Coupled CH₃ and CD₃ tops in 2,2-difluoropropane

In 2,2-difluoropropane (SMILES CC(C)(F)F), top 1 is a CH₃ on C and top 2 a CD₃ on C. Let φᵢ be top i's angle from the potential's minimum, right-handed about the bond that points out to it. With pᵢ = −i∂/∂φᵢ, yᵢ = 1 − cos 3φᵢ and sᵢ = sin 3φᵢ, the model on the torus is, in cm⁻¹,

H = 5.38p₁² + 2.79p₂² − 0.16p₁p₂ + 574y₁ + 574y₂ + 92y₁y₂ − 96s₁s₂.

The potential was fitted to MP2/def2-TZVP energies of relaxed structures (rms error 4 cm⁻¹), and the kinetic terms come from the moments of inertia; the rounded numbers define H. Each pᵢ is conserved modulo 3. Let E(σ₁,σ₂) be the lowest level with pᵢ ≡ σᵢ, and bound E(0,0), E(1,0), E(0,1), E(1,1) and E(1,−1) well enough to order them. All claims are about this model, not about experiment.

Bounds, including derived ones and the separated tops' levels, are rounded outwards (lower ones down, upper ones up), unless marked ≈. The percentage comes from the printed numbers.

First separate the tops, using −0.16p₁p₂ ≥ −0.08(p₁² + p₂²), 92y₁y₂ ≥ 0 and −96s₁s₂ ≥ −48(s₁² + s₂²). Then H ≥ h₁ + h₂, with h₁ = 5.3p₁² + 574y₁ − 48s₁² and h₂ = 2.71p₂² + 574y₂ − 48s₂². Plane waves with a bounded tail give their two lowest levels from below: h₁ has 105.343 and 312.627 for σ = 0, and 105.343 and 312.626 for σ = ±1; h₂ has 75.653 and 225.372 for σ = 0, and 75.653 and 225.372 for σ = ±1. The sum of the two tops' lowest levels bounds a sector's lowest level. The smaller sum with one top excited, β, bounds its next level.

In every sector the separable bound is 180.996, and β = 330.715.

Against the upper bound E(0,0) ≤ 198.356999 found below, this is 17.4 too low (8.8% of E(0,0), in 500 ms), whereas the product state closest to the last Ritz vector below gives E(0,0) ≤ 198.77, 0.41 higher. Switching on one coupling at a time (uncertified), −0.16p₁p₂ moves the level by −0.010 and leaves a slack of 2.0; 92y₁y₂ moves the level by 0.69 and leaves a slack of 0.69; −96s₁s₂ moves the level by −0.55 and leaves a slack of 15.

In waves with pᵢ = σᵢ + 3kᵢ, the diagonal is the kinetic energy plus 1240, and the elements for a step in (p₁, p₂) are −333 for ±(3, 0), −333 for ±(0, 3), 47 for ±(3, 3) and −1 for ±(3, −3). Keep |kᵢ| ≤ M. The Ritz vector's mean and variance, evaluated exactly, go into Temple's inequality with β. In the table it first beats the separable bound at M = 4, where it is 198.760 − 416.76/(330.715 − 198.760) ≈ 195.60 for E(0,0). Differences between sectors are taken before the levels' bounds are rounded.

M | E(0,0) | E(1,0) − E(0,0) | E(0,1) − E(0,0) | E(1,1) − E(1,−1) | time
1 | no bound | no bound | no bound | no bound | 7 ms
2 | [33, 232] | [−207, 201] | [−203, 200] | [−216, 216] | 20 ms
3 | [175, 203] | [−30, 29] | [−30, 29] | [−33, 33] | 30 ms
4 | [195.6, 198.8] | [−3.5, 3.2] | [−3.7, 3.3] | [−4.1, 4.1] | 50 ms
5 | [198.15, 198.38] | [−0.25, 0.24] | [−0.31, 0.25] | [−0.34, 0.34] | 70 ms
6 | [198.347, 198.358] | [−0.011, 0.011] | [−0.017, 0.012] | [−0.018, 0.018] | 100 ms
7 | [198.35670, 198.35702] | [−0.00032, 0.00033] | [−0.00056, 0.00034] | [−0.0006, 0.0006] | 100 ms
8 | [198.356992, 198.357000] | [0.1×10⁻⁵, 1.4×10⁻⁵] | [−1.3×10⁻⁵, 0.7×10⁻⁵] | [−1.3×10⁻⁵, 1.3×10⁻⁵] | 200 ms
9 | [198.356998, 198.356999] | [7.59×10⁻⁶, 7.77×10⁻⁶] | [−1.9×10⁻⁷, 1.0×10⁻⁷] | [−2.0×10⁻⁷, 2.0×10⁻⁷] | 300 ms
10 | [198.356998, 198.356999] | [7.6820×10⁻⁶, 7.6836×10⁻⁶] | [1.2×10⁻⁹, 4.1×10⁻⁹] | [−2.1×10⁻⁹, 2.1×10⁻⁹] | 400 ms
11 | [198.356998, 198.356999] | [7.6827×10⁻⁶, 7.6829×10⁻⁶] | [3.178×10⁻⁹, 3.199×10⁻⁹] | [−1.6×10⁻¹¹, 1.6×10⁻¹¹] | 500 ms
12 | [198.356998, 198.356999] | [7.6828×10⁻⁶, 7.6829×10⁻⁶] | [3.1931×10⁻⁹, 3.1933×10⁻⁹] | [−9×10⁻¹⁴, 9×10⁻¹⁴] | 700 ms
13 | [198.356998, 198.356999] | [7.6828×10⁻⁶, 7.6829×10⁻⁶] | [3.1932×10⁻⁹, 3.1933×10⁻⁹] | [−5.6×10⁻¹⁶, 1.4×10⁻¹⁶] | 800 ms

The sign of E(1,0) − E(0,0) is fixed at M = 8, the sign of E(0,1) − E(0,0) is fixed at M = 10 and the sign of E(1,1) − E(1,−1) stays open. The splitting E(1,0) − E(0,0) is 230.32 to 230.33 kHz. For independent tops the splittings would add; here the mean of E(1,±1) departs from that by an amount in [−0.7×10⁻¹⁶, 8.4×10⁻¹⁶].

Gaps and ratios use the printed bounds unless stated. Intermediate decimals and uncertified values are each rounded from full precision. The conclusions use the row M = 13.